One electron in H₆⁵⁺, with neighbouring nuclei 1.65 bohr apart

Nuclei of charges 1, 1, 1, 1, 1 and 1 are fixed at the corners ±x, ±y and ±z of a regular octahedron of edge 1.65 bohr. In atomic units and in the continuum, an electron has h = −∇²/2 − Σ Zₖ/rₖ. Bound its lowest level E.

Final and intermediate bounds are rounded outwards (lower ones down, upper ones up), with their coefficients and those of P rounded in the safe direction and distances between nuclei down. Gaps come from the printed bounds.

1. The united atom. With kinetic shares 1/6, 1/6, 1/6, 1/6, 1/6, 1/6, h is an average of atoms of charge 6, so E ≥ −6²/2 = −18.

2. One function on each nucleus. With K = (κ² − ∇²)/2, each 1/rₖ is K/κ on e^(−κrₖ) and at most K/(2κ) on its K-orthogonal complement (Coulomb Sturmians). In K's inner product their normalized overlap is S = (1 + κd)e^(−κd) at distance d. So h's nth level is at least −κ²/2 if Σ Zₖ + λₙ ≤ 2κ, where λₙ is the nth largest eigenvalue of SₖₗZₗ.
At κ = 3.55, S is at most 0.0197 (d = 1.65) and 0.0024 (d = 1.65√2), and λ₁ is at most the largest row sum:
nuclei 1, 2, 3, 4, 5 and 6: 1 + 4·0.0197 + 0.0024 ≤ 1.082
As 6 + 1.082 ≤ 2·3.55, E ≥ −3.55²/2 ≥ −6.302.

3. Sharing between pairs of nuclei. Take a charge 1 from each end of 1–2, 3–4, 5–6, and share the kinetic energy in proportion to charge. That makes h an average of diatomics h′ with charges 3 and 3. Rounding a length down only lowers the lowest level of h′ (Lieb and Simon). Let R be a diatomic's length, and r₁ and r₂ the distances to its ends. Put ξ = (r₁ + r₂)/R, η = (r₂ − r₁)/R, x = η² and ψ = (ξ + c)^σ·e^(−pξ)P(x), with σ = 6R/(2p) − 1. Then h′ψ/ψ + 2p²/R² = (GP/P − f)/(2r₁r₂), where y = 1/(ξ + c),
f = σ[2pc + σ + 1 − 2(p(c² − 1) + cσ)y + (σ − 1)(c² − 1)y²] and GP = (1 − x)(p²P − 2P′ − 4xP″) + 4xP′.
By Barta's inequality, P > 0 and GP ≥ P·max f prove that h′ is at least −2p²/R². P comes from the power series, and a polynomial is nonnegative on [0, 1] if its coefficients' running sums are.
R = 2.33, p = 4: σ = 13.98/8 − 1 = 0.7475, and c = 0.9 gives f ≤ 6.689 + 0.131y + 0.036y² ≤ 6.768 for 0 < y ≤ 1/1.9. P = 1 + 4.61x + 4.51x² + 1.93x³ + 0.48x⁴ has GP − 6.768P = 0.012 + 0.09952x + 0.17632x² − 0.16224x³ + 8.11136x⁴ − 7.68x⁵, with running sums 0.012, 0.11152, 0.28784, 0.1256, 8.23696, 0.55696. So h′ ≥ −2·4²/2.33² ≥ −5.895.
Hence E ≥ −5.895.

4. A trial state. Put (3 + 3s + s²)e^(−s) at the centre of charge, with s = 2.4r. Its kinetic energy is (3/22)·2.4², and its potential is 2.4·v(s), with v = 1/s − (1/s + 148/99 + 98s/99 + 4s²/11 + 2s³/27 + 2s⁴/297)e^(−2s).
Charge 6 at distance 1.65√(1/2): s ≤ 2.8002 and v ≥ 0.32194.
So E ≤ (3/22)·2.4² − 2.4·(6·0.32194) ≤ −3.850.

Result: −5.895 ≤ E ≤ −3.850. Relative to the trial state's total binding, 3.850, the gaps are 368% (united atom), 63.7% (Sturmians) and 53.1% (pairs of nuclei). A Gaussian basis gives −3.944 (uncertified), 1.951 above the lower bound and 0.094 below the upper. The nuclei repel by 12/1.65 + 3/(1.65√2) ≥ 8.558, so the total is at least 2.663, above the −1/2 of separated nuclei.

Second case. Nuclei of charges 1, 1, 1, 1, 1 and 1 are fixed at the corners ±x, ±y and ±z of a regular octahedron of edge 2 bohr.

1. The united atom. As in the last case.

2. One function on each nucleus.
At κ = 3.52, S is at most 0.0071 (d = 2) and 0.0006 (d = 2√2), and λ₁ is at most the largest row sum:
nuclei 1, 2, 3, 4, 5 and 6: 1 + 4·0.0071 + 0.0006 = 1.029
As 6 + 1.029 ≤ 2·3.52, E ≥ −3.52²/2 ≥ −6.196.

3. Sharing between pairs of nuclei. Take a charge 1 from each end of 1–2, 3–4, 5–6, and share the kinetic energy in proportion to charge. That makes h an average of diatomics h′ with charges 3 and 3. Rounding a length down only lowers the lowest level of h′ (Lieb and Simon).
R = 2.82, p = 4.72: σ = 16.92/9.44 − 1 ≈ 0.79237, and c = 0.9 gives f ≤ 8.153 + 0.292y + 0.032y² ≤ 8.316 for 0 < y ≤ 1/1.9. P = 1 + 6.98x + 9.75x² + 5.85x³ + 1.97x⁴ + 0.43x⁵ has GP − 8.316P = 0.0024 + 0.059152x + 0.130168x² − 0.15436x³ + 0.317288x⁴ + 9.415384x⁵ − 9.579712x⁶, with running sums 0.0024, 0.061552, 0.19172, 0.03736, 0.354648, 9.770032, 0.19032. So h′ ≥ −2·4.72²/2.82² ≥ −5.603.
Hence E ≥ −5.603.

4. A trial state. Put (3 + 3s + s²)e^(−s) at the centre of charge, with s = 2.1r. Its kinetic energy is (3/22)·2.1², and its potential is 2.1·v(s), with v = 1/s − (1/s + 148/99 + 98s/99 + 4s²/11 + 2s³/27 + 2s⁴/297)e^(−2s).
Charge 6 at distance 2√(1/2): s ≤ 2.9699 and v ≥ 0.30921.
So E ≤ (3/22)·2.1² − 2.1·(6·0.30921) ≤ −3.294.

Result: −5.603 ≤ E ≤ −3.294. Relative to the trial state's total binding, 3.294, the gaps are 446% (united atom), 88.1% (Sturmians) and 70.1% (pairs of nuclei). A Gaussian basis gives −3.387 (uncertified). The nuclei repel by 12/2 + 3/(2√2) ≥ 7.060, so the total is at least 1.457, above the −1/2 of separated nuclei.

Third case. Nuclei of charges 1, 1, 1, 1, 1 and 1 are fixed at the corners ±x, ±y and ±z of a regular octahedron of edge 3 bohr.

1. The united atom. As in the last case.

2. One function on each nucleus.
At κ = 3.51, S is at most 0.0004 (d = 3) and 0.0001 (d = 3√2), and λ₁ is at most the largest row sum:
nuclei 1, 2, 3, 4, 5 and 6: 1 + 4·0.0004 + 0.0001 ≤ 1.002
As 6 + 1.002 ≤ 2·3.51, E ≥ −3.51²/2 ≥ −6.161.

3. A ball around each nucleus. For any vector field F, −∇² ≥ div F − F². Take F outward, of size Z(1 − x²) with x = r/a, in disjoint balls of radius a, and zero outside. In a ball that leaves the potential −W, with W ≤ Z²(1 − x²)²/2 + 2Zx/a + Σ Zₖ/(dₖ − ax), summed over the other nuclei at distances dₖ. That sum is convex, so it lies below its chord. The resulting quartic is convex for x ≥ 0.6, and below that x² − x⁴/2 ≥ 0.82x². Outside the balls the attraction is harmonic, so it peaks on a surface, where it's below W. Hence E ≥ −max W.
Nuclei 1, 2, 3, 4, 5 and 6, a = 1.5: the chord runs from 4/3 + 1/4.242 ≤ 1.570 to 4/1.5 + 1/2.742 ≤ 3.032, so
W ≤ 2.07 + 2.796x − x² + x⁴/2 ≤ max(2.07 + 0.6·2.796 − 0.36·0.82, 4.366) = 4.366.
So E ≥ −4.366.

4. A trial state. Put (3 + 3s + s²)e^(−s) at the centre of charge, with s = 1.5r. Its kinetic energy is (3/22)·1.5², and its potential is 1.5·v(s), with v = 1/s − (1/s + 148/99 + 98s/99 + 4s²/11 + 2s³/27 + 2s⁴/297)e^(−2s).
Charge 6 at distance 3√(1/2): s ≤ 3.1820 and v ≥ 0.29408.
So E ≤ (3/22)·1.5² − 1.5·(6·0.29408) ≤ −2.339.

Result: −4.366 ≤ E ≤ −2.339. Relative to the trial state's total binding, 2.339, the gaps are 670% (united atom), 163% (Sturmians) and 86.7% (balls). A Gaussian basis gives −2.427 (uncertified). The nuclei repel by 12/3 + 3/(3√2) ≥ 4.707, so the total is at least 0.341, above the −1/2 of separated nuclei.